Two-sided bounds on the π ionization energies of quinoxaline

Quinoxaline, C₈H₆N₂, has the SMILES c1ccc2nccnc2c1, whose order numbers its heavy atoms. It is held planar, with these (y, z) in Å and their images under y → −y: C1 (−0.71, −2.23), C3 (1.41, −1.04), C4 (0.72, 0.20), N5 (1.42, 1.37), C6 (0.71, 2.47). Hydrogens lie on the outer bisectors, with C–H = 1.09 Å. Ĥ is the Coulomb Hamiltonian of 8 of its 10 valence π electrons (60 electrons in all are frozen) in 8 orbitals: π₂² π₃² π₄² π₅² of Hartree–Fock (RHF) in 6-31G, and the lowest 4 of the 5 virtual π combinations closest to the STO-3G space. Its rounded integrals define a finite-basis problem, not the continuum one. Energies are in eV, with totals counted from E(RHF) = −415.158 Eh. The Fock levels are π₂ −13.04 (20% each on C1 and C2), π₃ −12.49 (28% each on N5 and N8), π₄ −9.29 (19% each on C4 and C9), π₅ −8.85 (28% each on C10 and C3), π₆ 3.39 (22% each on N5 and N8), π₇ 4.91 (21% each on C4 and C9), π₈ 6.92 (23% each on C10 and C3) and π₉ 9.33 (19% each on C6 and C7). Percentages are uncertified weights of orbitals on atoms and, below, of vectors in excitations i → a of the RHF determinant (only the largest are listed).

ψ is the lowest of 900 ¹A₁ states (in C₂v). Bound the vertical ionization energies I₁ ≤ I₂ ≤ …, counted within each symmetry, to ²A₂ and ²B₁ states of C₈H₆N₂⁺ in the same orbitals, with trial spaces of up to n + 1 holes and n particles (1h, 2h1p, …) and sharp floors under higher levels. Bounds are rounded outwards. Widths are taken from the printed bounds; other table entries, intermediate steps and diagnostics use unrounded values.

As exceptions, the intervals for I + ε and comparisons between bounds come from the printed numbers. In the tables, the Ritz value θ₁ is an upper bound, and so is rounded up.

A converged Temple bound fixes ψ's energy at −2.2208. Counted from there, Ritz values θ_j are upper bounds on I_j. Let W be the Gram matrix of their residuals, with W₁₁ = σ₁². Let β_m be level m + 1, rounded down after an untimed diagonalization and proved by a Cholesky factorization, so that I_(m+1) ≥ β_m. If θ_m < β_m, the eigenvalues of the m×m matrix θ_j δ_jk − W_jk/√((β_m − θ_j)(β_m − θ_k)) are lower bounds on I₁ to I_m (Lehmann; Temple for m = 1).

²A₂ has 1176 states, beginning with 89% π₅ hole, 83% π₃ hole, 51% π₄ π₅ → π₆ and 37% π₄ π₅ → π₆, and β₁ = 12.34, β₂ = 15.05 and β₃ = 16.11. The bare π₅ hole has θ = 8.853 + 2.221, and 24% of its variance is from 2h1p terms; its largest part is 6.5% π₄² π₅ → π₇². At 3h2p, θ₁ = 9.085, θ₂ = 12.508, W₁₁ = 4.785, W₂₂ = 5.147 and |W₁₂| = 0.6176. Temple gives I₁ ≥ 9.085 − 4.785/(12.34 − 9.085) ≈ 7.61. For m = 2 the diagonal is 9.085 − 4.785/5.965 = 8.28 and 12.508 − 5.147/2.542 = 10.48, and the coupling 0.6176/√(5.965×2.542) = 0.159, so I₁ ≥ 8.27 and I₂ ≥ 10.49.
space | size | ms | θ₁ | σ₁ | I₁ ≥ (m = 1) | I₁ ≥ (m = 2) | I₁ ≥ (m = 3) | I₂ without β₁
1h | 2 | 2 | 11.08 | 6.52 | −22.54 | −105 | – | [0.40, 14.71]
2h1p | 34 | 2 | 10.36 | 5.50 | −4.91 | −12.87 | – | [3.91, 13.90]
3h2p | 206 | 4 | 9.09 | 2.19 | 7.61 | 8.27 | −93.51 | [10.49, 12.51]
4h3p | 588 | 22 | 9.01 | 1.43 | 8.39 | 8.66 | 8.70 | [11.73, 12.41]
5h4p | 970 | 91 | 8.955 | 0.334 | 8.921 | 8.936 | 8.938 | [12.310, 12.345]
6h5p | 1142 | 140 | 8.9531 | 0.159 | 8.9455 | 8.9488 | 8.9494 | [12.332, 12.344]
At 6h5p, m = 3 is 2.1 times as tight as Temple. At 3h2p, m = 3 is 69 times looser than Temple.

²B₁ has 1176 states, beginning with 89% π₄ hole, 74% π₂ hole, 51% π₅² → π₆ and 38% π₄ π₅ → π₇, and β₁ = 12.11, β₂ = 14.31 and β₃ = 16.26. The bare π₄ hole has θ = 9.287 + 2.221, and 18% of its variance is from 2h1p terms; its largest part is 6.7% π₃ π₄ π₅ → π₆ π₈. At 3h2p, Temple gives I₁ ≥ 9.550 − 2.110²/(12.11 − 9.550) ≈ 7.81.
space | size | ms | θ₁ | σ₁ | I₁ ≥ (m = 1) | I₁ ≥ (m = 2) | I₁ ≥ (m = 3) | I₂ without β₁
1h | 2 | 3 | 11.51 | 6.35 | −55.49 | – | – | ≤ 15.26
2h1p | 34 | 2 | 10.96 | 5.65 | −16.62 | −42.53 | −106 | [1.44, 13.74]
3h2p | 206 | 4 | 9.55 | 2.11 | 7.81 | 8.39 | −3.19 | [8.87, 12.36]
4h3p | 588 | 20 | 9.49 | 1.54 | 8.57 | 8.99 | 9.13 | [11.53, 12.19]
5h4p | 970 | 86 | 9.428 | 0.320 | 9.388 | 9.406 | 9.412 | [12.079, 12.120]
6h5p | 1142 | 140 | 9.4258 | 0.183 | 9.4132 | 9.4188 | 9.4208 | [12.105, 12.118]
At 4h3p, m = 3 is 2.6 times as tight as Temple. At 3h2p, m = 3 is 7.3 times looser than Temple.

The best bounds, including those from β, compare with Koopmans' theorem (ε is the Fock level, as rounded) as follows, for the distinct tabulated levels enclosed to within 2 eV:
state | largest part | I | width/I | Koopmans' −ε | I + ε
1 ²A₂ | 89% π₅ hole | [8.9494, 8.9531] | 0.041% | 8.85 | [0.0994, 0.1031]
1 ²B₁ | 89% π₄ hole | [9.4208, 9.4258] | 0.053% | 9.29 | [0.1308, 0.1358]
2 ²B₁ | 74% π₂ hole | [12.11, 12.118] | 0.066% | 13.04 | [−0.930, −0.922]
2 ²A₂ | 83% π₃ hole | [12.34, 12.344] | 0.032% | 12.49 | [−0.150, −0.146]

So 2 ²B₁ lies at least 0.222 eV below 2 ²A₂, against Koopmans' order.